Power iteration with two-sided bounds for the spin-1/2 XXZ model on a sawtooth ring of four triangles

The bonds ⟨ij⟩ are 1–2, 1–3, 1–7, 1–8, 2–3, 3–4, 3–5, 4–5, 5–6, 5–7, 6–7, 7–8. H = Σ J [Δ SᵢᶻSⱼᶻ − SᵢˣSⱼˣ − SᵢʸSⱼʸ], in the sector whose total Sᶻ is N below its maximum. Enclose the lowest eigenvalue E₀ for
  (a) N = 4; J = 4; Δ = 1
  (b) N = 4; J = 4; Δ = 0
  (c) N = 4; J = 8 on 1–3, 1–7, 3–5, 5–7 and 4 elsewhere; Δ = 1

Bounds are rounded outwards (lower ones down, upper ones up). Percentages come from the rounded numbers as printed.

(a) No off-diagonal element is positive, so by Perron–Frobenius some ground state is nonnegative and has every symmetry. Up to the site permutations (1 3 5 7)(2 4 6 8) and (1 3)(4 8)(5 7), and flipping all spins, the amplitudes (with their weights) are ψ₁ on ↓↓↓↓↑↑↑↑ (8), ψ₂ on ↓↓↓↑↓↑↑↑ (16), ψ₃ on ↓↓↓↑↑↓↑↑ (8), ψ₄ on ↓↓↑↓↓↑↑↑ (8), ψ₅ on ↓↓↑↓↑↓↑↑ (16), ψ₆ on ↓↓↑↓↑↑↓↑ (8), ψ₇ on ↓↓↑↑↓↓↑↑ (4), ψ₈ on ↓↑↓↑↓↑↓↑ (2). The weight w counts the configurations that share an amplitude. H is symmetric for the squared norm Σ wψ², and ⟨H⟩ = Σ wψ(Hψ)/Σ wψ². On the amplitudes, H acts as
  (Hψ)₁ = 4ψ₁ − 4ψ₂ − 4ψ₄
  (Hψ)₂ = −2ψ₁ − 2ψ₂ − 2ψ₃ − 2ψ₄ − 2ψ₅ − 2ψ₆
  (Hψ)₃ = −4ψ₂ − 4ψ₅ − 4ψ₇
  (Hψ)₄ = −4ψ₁ − 4ψ₂ − 4ψ₄ − 4ψ₅ − 4ψ₆
  (Hψ)₅ = −2ψ₂ − 2ψ₃ − 2ψ₄ − 6ψ₅ − 4ψ₆ − 2ψ₇ − 2ψ₈
  (Hψ)₆ = −4ψ₂ − 4ψ₄ − 8ψ₅ − 4ψ₆
  (Hψ)₇ = −8ψ₃ − 8ψ₅ − 4ψ₇
  (Hψ)₈ = −16ψ₅ − 4ψ₈

For any positive ψ, E₀ lies between the least and the greatest ratio Hψ/ψ (Collatz–Wielandt), taken entry by entry. A well-chosen constant minus H amplifies the ground state. Apply 1 − H repeatedly, removing common factors. Each row gives valid bounds, rounded outwards, with the first entry that sets each, and the best are kept:
ψ | Hψ | least ratio | greatest ratio
(1, 1, 1, 1, 1, 1, 1, 1) | (−4, −12, −12, −20, −20, −20, −20, −20) | −20.0000 (ψ₄) | −4.0000 (ψ₁)
(5, 13, 13, 21, 21, 21, 21, 21) | (−116, −188, −220, −324, −388, −388, −356, −420) | −23.2000 (ψ₁) | −14.4615 (ψ₂)
(121, 201, 233, 345, 409, 409, 377, 441) | (−1700, −3436, −3948, −5940, −7284, −7092, −6644, −8308) | −18.8391 (ψ₈) | −14.0495 (ψ₁)
The last ψ has ⟨H⟩ = −124667576/7122278 ≤ −17.5038.

Hence −18.8391 ≤ E₀ ≤ −17.5038, a gap of 9.9% of the trial energy's depth below the best unsymmetrized configuration (at −4). Numerically (uncertified) E₀ ≈ −17.5340, so the lower bound has 98% of the slack.

(b) Now
  (Hψ)₁ = −4ψ₂ − 4ψ₄
  (Hψ)₂ = −2ψ₁ − 2ψ₂ − 2ψ₃ − 2ψ₄ − 2ψ₅ − 2ψ₆
  (Hψ)₃ = −4ψ₂ − 4ψ₅ − 4ψ₇
  (Hψ)₄ = −4ψ₁ − 4ψ₂ − 4ψ₅ − 4ψ₆
  (Hψ)₅ = −2ψ₂ − 2ψ₃ − 2ψ₄ − 2ψ₅ − 4ψ₆ − 2ψ₇ − 2ψ₈
  (Hψ)₆ = −4ψ₂ − 4ψ₄ − 8ψ₅
  (Hψ)₇ = −8ψ₃ − 8ψ₅
  (Hψ)₈ = −16ψ₅

Apply −H repeatedly:
ψ | Hψ | least ratio | greatest ratio
(1, 1, 1, 1, 1, 1, 1, 1) | (−8, −12, −12, −16, −16, −16, −16, −16) | −16.0000 (ψ₄) | −8.0000 (ψ₁)
(2, 3, 3, 4, 4, 4, 4, 4) | (−28, −40, −44, −52, −60, −60, −56, −64) | −16.0000 (ψ₈) | −13.0000 (ψ₄)
(7, 10, 11, 13, 15, 15, 14, 16) | (−92, −142, −156, −188, −218, −212, −208, −240) | −15.0000 (ψ₈) | −13.1428 (ψ₁)
(46, 71, 78, 94, 109, 106, 104, 120) | (−660, −1008, −1136, −1328, −1576, −1532, −1496, −1744) | −14.5642 (ψ₃) | −14.1276 (ψ₄)
(165, 252, 284, 332, 394, 383, 374, 436) | (−2336, −3620, −4080, −4776, −5676, −5488, −5424, −6304) | −14.5027 (ψ₇) | −14.1575 (ψ₁)
The last ψ has ⟨H⟩ = −105842304/7357888 ≤ −14.3848.

Hence −14.5027 ≤ E₀ ≤ −14.3848, a gap of 0.82% of the trial energy's depth below the best unsymmetrized configuration (at 0). Numerically E₀ ≈ −14.3852, so the lower bound has over 99% of the slack.

(c) Now
  (Hψ)₁ = 4ψ₁ − 4ψ₂ − 8ψ₄
  (Hψ)₂ = −2ψ₁ − 4ψ₂ − 2ψ₃ − 2ψ₄ − 4ψ₅ − 2ψ₆
  (Hψ)₃ = −4ψ₂ − 4ψ₅ − 8ψ₇
  (Hψ)₄ = −8ψ₁ − 4ψ₂ − 8ψ₄ − 4ψ₅ − 8ψ₆
  (Hψ)₅ = −4ψ₂ − 2ψ₃ − 2ψ₄ − 8ψ₅ − 4ψ₆ − 2ψ₇ − 2ψ₈
  (Hψ)₆ = −4ψ₂ − 8ψ₄ − 8ψ₅ − 4ψ₆
  (Hψ)₇ = −16ψ₃ − 8ψ₅ − 8ψ₇
  (Hψ)₈ = −16ψ₅

Apply 4 − H repeatedly:
ψ | Hψ | least ratio | greatest ratio
(1, 1, 1, 1, 1, 1, 1, 1) | (−8, −16, −16, −32, −24, −24, −32, −16) | −32.0000 (ψ₄) | −8.0000 (ψ₁)
(3, 5, 5, 9, 7, 7, 9, 5) | (−80, −96, −120, −200, −160, −176, −208, −112) | −26.6667 (ψ₁) | −19.2000 (ψ₂)
(23, 29, 35, 59, 47, 51, 61, 33) | (−496, −640, −792, −1368, −1072, −1168, −1424, −752) | −23.3443 (ψ₇) | −21.5652 (ψ₁)
(147, 189, 233, 401, 315, 343, 417, 221) | (−3376, −4264, −5352, −9144, −7192, −7856, −9584, −5040) | −22.9833 (ψ₇) | −22.5608 (ψ₂)
The last ψ has ⟨H⟩ = −132192928/5787158 ≤ −22.8424.

Hence −22.9833 ≤ E₀ ≤ −22.8424, a gap of 0.95% of the trial energy's depth below the best unsymmetrized configuration (at −8). Numerically E₀ ≈ −22.8434, so the lower bound has over 99% of the slack.